Sum-rule bounds on the polarizability of nitroxyl

Nitroxyl, HNO, lies in the yz plane, with z pointing from N to O and H on the +y side. It has N–H = 1.07 Å, N–O = 1.20 Å and ∠HNO = 109°. Ĥ is the Coulomb Hamiltonian of 8 electrons (8 more are frozen) in 8 orbitals: 5a′² 6a′² 1a″² 7a′² of Hartree–Fock (RHF) in aug-cc-pVDZ, and the 4 virtual combinations spanning their coupled response to an electric field along y. Its rounded integrals define a finite-basis problem, not the continuum one. Energies are in Eh, with totals counted from E(RHF) = −129.811 Eh. The Fock levels are 5a′ −0.749 (54% on O), 6a′ −0.669 (54% on O), 1a″ −0.601 (58% on O), 7a′ −0.426 (49% on O), v₁ 0.225, v₂ 0.422, v₃ 0.494 and v₄ 0.594. Percentages are uncertified weights of orbitals on atoms and, below, of vectors in excitations i → a of the RHF determinant (only the largest are listed).

ψ is the lowest of 924 ¹A′ states (in Cs). An excited state n, at ω above it, has strength s = |⟨n|Y|ψ⟩|², where Y sums the electrons' coordinates. Bound α_yy = 2Σs/ω in atomic units, from the sums m_k = Σsωᵏ, which are expectation values in ψ, and a sharp floor under ω. Bounds are rounded outwards. Widths are taken from the printed bounds; other table entries, intermediate steps and diagnostics use unrounded values.

Y takes ψ into 923 excited ¹A′ states, as 25% 7a′ → v₁, 19% 5a′ → v₁ and 18% 1a″ → v₄. The lowest (94% 7a′ → v₁) has ω ≥ Δ = 0.363. Both ψ and Δ come from an untimed diagonalization, and are then verified. The sums are m₀ = 4.05724, m₁ = 2.89172, m₂ = 2.25578 and m₃ = 1.88102. Putting every ω at Δ gives Unsöld's α_yy ≤ 2m₀/Δ = 8.1145/0.363 ≈ 22.4. The mean is a₁ = m₁/m₀ = 0.71273, so by convexity α_yy ≥ 8.1145/0.71273 ≈ 11.3. With the variance b₁² = m₂/m₀ − a₁² ≈ 0.04800, the worst case is a 2×2 matrix with elements a₁, b₁ and a* that has one level at Δ. That needs a* = 0.363 + 0.04800/(0.71273 − 0.363) ≈ 0.500, so α_yy ≤ 8.1145/(0.71273 − 0.04800/0.5003) ≈ 13.2. From m₃ the true element is a₂ ≈ 0.6903, and 8.1145/(0.71273 − 0.04800/0.6903) ≈ 12.61 is a lower bound again. In general the sums through m_2k fix k Lanczos steps, and α_yy = 2m₀/(a₁ − b₁²/(a₂ − b₂²/…)). As the derivatives of 1/ω alternate in sign, this is too low when cut off after a_k (Gauss), and too high when closed by the a* that puts a pole at Δ (Radau):
k | a_k | b_k | a* | α_yy ≥ | ≤ | width/middle
1 | 0.7127 | 0.2191 | 0.5003 | 11.3 | 13.2 | 16%
2 | 0.6903 | 0.3629 | 1.056 | 12.61 | 12.93 | 2.5%
3 | 1.663 | 0.7632 | 1.322 | 12.795 | 12.874 | 0.62%
4 | 1.930 | 0.9792 | 1.941 | 12.842 | 12.865 | 0.18%
5 | 2.388 | 0.9896 | 2.552 | 12.8589 | 12.8637 | 0.037%
6 | 3.647 | 1.382 | 2.106 | 12.8619 | 12.8633 | 0.011%

The 6 steps take 7 ms. At k = 2, Gauss puts the rounded strengths 1.925 at 0.482 and 2.132 at 0.921, and Radau 0.955 at 0.363, 2.932 at 0.792 and 0.170 at 1.304. The uncertified spectrum's main lines are 0.828 at 0.363 (94% 7a′ → v₁), 0.549 at 0.629 (84% 7a′ → v₃) and 0.675 at 0.698 (93% 5a′ → v₁). Radau's pole at Δ gives 41% of its bound, and the real level 35% of α_yy. The upper side has 20% of the unrounded slack. The oscillator strengths sum to 2m₁ = 5.78, against 8 active electrons.

For comparison, coupled Hartree–Fock with all electrons and all of aug-cc-pVDZ gives α_yy = 12.9 (uncertified). At a frequency ν < 0.363, 2/ω becomes 1/(ω − ν) + 1/(ω + ν). At k = 6, the ν² coefficient of α_yy lies in [49.44, 49.58], and α_yy(ν) in:
ν | k = 1 | k = 2 | k = 6
0.11 | [11.6, 14.0] | [13.12, 13.61] | [13.5063, 13.5099]
0.22 | [12.5, 17.4] | [14.9, 16.7] | [16.280, 16.312]
0.33 | [14.4, 44.4] | [20.3, 39.6] | [34.7, 36.7]

Changing N–O from 1.20 Å, with new orbitals:
N–O | Δ | m₀ | a₁ | b₁ | α_yy at k = 1 | at k = 6
1.00 Å | 0.283 | 3.983 | 0.6675 | 0.342 | [11.9, 17.1] | [16.6066, 16.6114]
1.40 Å | 0.413 | 4.139 | 0.7121 | 0.155 | [11.62, 12.48] | [12.2879, 12.2887]
1.60 Å | 0.431 | 4.202 | 0.7044 | 0.134 | [11.93, 12.59] | [12.3884, 12.3889]
1.90 Å | 0.393 | 4.090 | 0.6825 | 0.215 | [11.9, 13.7] | [13.1362, 13.1377]

So α_yy is lower at 1.40 Å than at any other value shown.